Two qubits with ZZ coupling, and two modes with transverse coupling

With Pauli matrices X, Y, Z and untruncated oscillators a and b, in units of a's quantum,
H = 0.5(Z₁ + Z₂) − 0.5Z₁Z₂ + a†a + b†b + 0.4(X₁ − X₂)(a + a†) + 0.4X₂(b + b†).
Bound the ground energy E from below, by sums of squares and by constraints on the ground state's moments.

Bounds are rounded outwards (lower ones down, upper ones up). Gaps and percentages come from the printed numbers, unless stated otherwise.

H is real and commutes with Z₁Z₂(−1)^(a†a + b†b). A Ritz state with up to 10 quanta gives E ≤ −1.69506833, which is S ≈ 0.195 below the uncoupled level at −1.500. Dropping the squares A†A with A = 0.4(X₁ − X₂) + a and A†A with A = 0.4X₂ + b leaves −0.48 + 0.5(Z₁ + Z₂) + 0.32X₁X₂ − 0.5Z₁Z₂, so E ≥ −2.0300, a gap of 1.7 S.

Any other squares A†A may be dropped too, if what remains acts on the qubits alone. Letting A combine a, a†, b, b† and qubit operators of the same symmetry gives −1.7047, closing 97% of that gap. Further terms in A, the best pair first, with the runners-up in brackets:
Z₂a and Z₂a†: −1.6994, 99% closed (in their place, the pair with Z₂b would reach about −1.7000 and that with Z₁Z₂a −1.7004).
Z₂b and Z₂b†: −1.6970, 99% closed (in their place, the pair with Z₁Z₂b would reach about −1.6975 and that with X₁X₂b −1.6979).

Pruned and rounded, such a certificate is H = R + Σ Qᵢⱼvᵢ†vⱼ, with Q positive semidefinite and given by its lower triangle:
v = (X₁, iY₁, X₂, iY₂, X₁Z₂, Z₁X₂, a, a†, b, b†),
Q = [0.269; −0.266, 0.363; −0.213, 0.193, 0.354; 0.192, −0.1, −0.272, 0.407; −0.022, 0.094, −0.007, 0.107, 0.078; −0.016, 0.107, −0.016, 0.156, 0.1, 0.135; 0.277, −0.137, −0.298, 0.139, −0.003, −0.016, 0.91; 0.123, −0.137, −0.102, 0.139, 0.003, 0.016, 0, 0.09; 0.048, 0.025, 0.344, −0.112, 0.033, 0.049, 0.043, 0, 0.964; −0.048, 0.025, 0.056, −0.112, −0.033, −0.049, 0, −0.043, 0, 0.036].
Expanding reproduces H's terms with oscillators, for example:
X₁a: 0.277 + 0.123 = 0.4
X₂a: −0.298 − 0.102 = −0.4
X₂b: 0.344 + 0.056 = 0.4
a†a: 0.91 + 0.09 = 1
b†b: 0.964 + 0.036 = 1
iY₁a: 0.137 − 0.137 = 0
iY₂a: −0.139 + 0.139 = 0
X₁b: 0.048 − 0.048 = 0
iY₁b: −0.025 + 0.025 = 0
iY₂b: 0.112 − 0.112 = 0
What remains is R = −1.732 − 0.002X₁X₂, whose lowest eigenvalue gives E ≥ −1.734. This short version closes 88% of the first gap.

Allowing every A that is linear in the oscillators is the same as minimizing ⟨H⟩ over moments of degree 2 with all ⟨A†A⟩ ≥ 0, and gives −1.695163. An eigenstate also has ⟨[H, O]⟩ = 0, which that optimum violates. Of the most violated cases, these four gain most, with shares from unrounded bounds:
[H, X₁X₂b²] = −0.8X₁b − 2X₁X₂b² + i(X₁Y₂b² + Y₁X₂b²) has the mean −0.0068. Imposed alone, it closes 5.6% of what is left.
[H, Z₁X₂b] = −0.4Z₁ − iY₂b − Z₁X₂b + iZ₁Y₂b − 0.8i(Y₁X₂ab + Y₁X₂a†b) has the mean −8.9e-4. Imposed alone, it closes under 1% of what is left.
[H, X₁X₂ab] = −0.4(X₁a − X₁b + X₂b) − 2X₁X₂ab + i(X₁Y₂ab + Y₁X₂ab) has the mean −0.0010. Imposed alone, it closes under 1% of what is left.
[H, iY₁b] = −0.4iY₁X₂ + X₁b − iY₁b − X₁Z₂b − 0.8(Z₁ab + Z₁a†b) has the mean −8.6e-4. Imposed alone, it closes under 1% of what is left.
A ground state has ⟨O†[H, O]⟩ ≥ 0 as well, since O cannot lower its energy. The cases that limit the fourth moments are
O = a²: ⟨0.8(X₁a†²a − X₂a†²a) + 2a†²a²⟩ ≤ 0.
O = ab: ⟨0.4(X₂a†b†a + X₁a†b†b − X₂a†b†b) + 2a†b†ab⟩ ≤ 0.
O = b²: ⟨0.8X₂b†²b + 2b†²b²⟩ ≤ 0.

In the table O runs over the products whose commutator fits the degree, and ⟨Oᵢ†[H, Oⱼ]⟩ is a positive matrix.
constraints | moments | lower bound | gap/S | time
degree 2: squares | 65 | −1.695163 | 4.9e-4 | 10 ms
and [H, O] | 65 | −1.695120 | 2.6e-4 | 20 ms
and O†[H, O] | 65 | −1.695116 | 2.4e-4 | 40 ms
degree 4: squares alone | 291 | −1.695163 | 4.9e-4 | 0.2 s
and O†[H, O] for O = a², ab, b² | 291 | −1.6950718 | 1.8e-5 | 0.2 s
and [H, O] | 291 | −1.6950703 | 1.0e-5 | 0.3 s
and O†[H, O] | 291 | −1.69506834* | 5.1e-8 | 1 s
*Proved, but the solver was too inaccurate to tell whether these constraints give more.
Squares of degree 4 alone gain nothing, as their quartic terms cannot cancel. The solver's residuals are bounded with the ground state's ‖aᵏψ‖ ≤ 0.8ᵏ and ‖bᵏψ‖ ≤ 0.4ᵏ, which follow from taking those powers for O. Maximizing ⟨H⟩ under the last row's constraints gives E ≤ −1.6950683 with no trial state.

With ⟨H⟩ held below the Ritz bound, the sixth row encloses these moments of the equal mixture of ground states:
moment | first row's optimum (uncertified) | proved
⟨Z₁⟩ | −0.930 | [−0.9297, −0.9296]
⟨Z₂⟩ | −0.888 | [−0.8879, −0.8878]
⟨Z₁Z₂⟩ | 0.851 | [0.8509, 0.8510]
⟨X₁a⟩ | −0.216 | [−0.2154, −0.2153]
⟨X₂a⟩ | 0.224 | [0.2243, 0.2244]
⟨X₂b⟩ | −0.168 | [−0.1677, −0.1676]
⟨a²⟩ | 0.176 | [0.1759, 0.1760]
⟨a†a⟩ | 0.093 | [0.0925, 0.0926]
⟨b†b⟩ | 0.033 | [0.0325, 0.0326]